How a potential on H polarizes the rest of HSiAs

HSiAs is linear, in the order H–Si–As along z. It has Si–H = 1.49 Å and Si–As = 2.06 Å. Ĥ is the Coulomb Hamiltonian of 10 electrons (38 more are frozen) in 9 orbitals: 10σ² 11σ² 12σ² 5π⁴ of Hartree–Fock (RHF) in cc-pVDZ, and the 4 virtual combinations closest to the STO-3G space. Its rounded integrals define a finite-basis problem, not the continuum one. Energies are in Eh, with totals counted from E(RHF) = −2523.616 Eh. The Fock levels are 10σ −0.795 (60% on As), 11σ −0.636 (42% on Si), 12σ −0.418 (61% on As), 5π −0.309 (61% on As), 6π 0.138 (61% on Si), 13σ 0.180 and 14σ 0.626 (57% on Si). Percentages are uncertified weights of orbitals on atoms and, below, of vectors in excitations i → a of the RHF determinant (only the largest are listed).

ψ is the lowest of 1436 ¹A₁ states (in C₂v), with energy E₀. Let O_b be the number of valence electrons on atom b, in Löwdin-orthogonalized projections of the valence STO-3G functions. Adding −εO_a to Ĥ, where a is H, changes ⟨O_b⟩ by εR_b to first order. Bound R_b, first when b is As. Bounds are rounded outwards. Widths are taken from the printed bounds; other table entries, intermediate steps and diagnostics use unrounded values.

As an exception, the self-response's ratio to the uncoupled one comes from the printed numbers. Its range is rounded outwards.

R_b = 2⟨f|K⁻¹|g⟩, where K = Ĥ − E₀, and f and g are the parts of O_aψ and O_bψ orthogonal to ψ. An untimed diagonalization, then verified, supplies ψ and the gap in K ⪰ Δ for each symmetry in which f has a part:
symmetry | states | lowest state | Δ | f consists of | ‖f‖ | ‖g‖ | ⟨f, g⟩
¹A₁ | 1435 | 92% 5π → 6π | 0.214 | 35% 11σ → 13σ and 31% 11σ → 14σ | 0.6248 | 0.8792 | −0.0296

For any x and y, with residuals r = f − Kx and s = g − Ky, J = ⟨f, y⟩ + ⟨x, s⟩ is off by ⟨r|K⁻¹|s⟩. As ‖2K⁻¹ − 1/Δ‖ ≤ 1/Δ, R_b lies in 2J + (⟨r, s⟩ ± ‖r‖‖s‖)/Δ (Barnsley–Robinson). With x = y = 0 this is (−0.02957 ± 0.6248×0.8792)/0.214 ≈ [−2.71, 2.43]. Taking x = f/ω, with f's mean excitation energy ω = 0.735, and y likewise, gives −0.2059 + (−0.01162 ± 0.1839×0.3842)/0.214 ≈ [−0.60, 0.08]. Later rows make J stationary in larger spaces: the span of O_cψ over all atoms c, or excitations of the determinant. Widths are relative to the uncertified R_b = −0.219.
x and y | dimension | ms | 2J | centre shift | ± | R_b | relative width | R_a
x = y = 0 | 0 | 6 | 0 | −0.138 | 2.567 | [−2.71, 2.43] | 2350% | [0.00, 3.65]
x ∝ f, y ∝ g | 1 | 10 | −0.206 | −0.054 | 0.33 | [−0.60, 0.08] | 311% | [1.06, 1.38]
span of all O_cψ | 2 | 10 | −0.206 | −0.104 | 0.328 | [−0.64, 0.02] | 301% | [1.06, 1.39]
singles | 8 | 24 | −0.158 | −0.078 | 1.53 | [−1.77, 1.30] | 1400% | [0.92, 2.48]
up to doubles | 77 | 24 | −0.174 | −0.025 | 1.401 | [−1.60, 1.21] | 1280% | [0.96, 2.34]
up to triples | 297 | 26 | −0.212 | −0.012 | 0.264 | [−0.49, 0.04] | 242% | [1.14, 1.34]
up to quadruples | 750 | 58 | −0.218 | 0.016 | 0.166 | [−0.37, −0.03] | 155% | [1.15, 1.28]
up to quintuples | 1162 | 110 | −0.2188 | 0.0011 | 0.0123 | [−0.230, −0.205] | 11% | [1.1657, 1.1726]

The 2 vectors made from the correlated ψ give an interval 4.3 times narrower than the 77 excitations of the determinant.

For all atoms, beside the uncertified sum over uncoupled RHF orbitals:
b | bonds from H | ⟨f, g⟩ | uncoupled | x ∝ f, y ∝ g | span of all O_cψ | up to quintuples | first of all the trial spaces to fix the sign
H | 0 | 0.3904 | 1.071 | [1.06, 1.38] | [1.06, 1.39] | [1.1657, 1.1726] | x ∝ f, y ∝ g
Si | 1 | −0.3608 | −0.892 | [−1.29, −0.65] | [−1.24, −0.60] | [−0.965, −0.938] | x ∝ f, y ∝ g
As | 2 | −0.0296 | −0.180 | [−0.60, 0.08] | [−0.64, 0.02] | [−0.230, −0.205] | up to quadruples

Alternation of the sign with the number of bonds provably fails at As. By the best bounds on R_a, the self-response is 1.08 to 1.10 times the uncoupled one.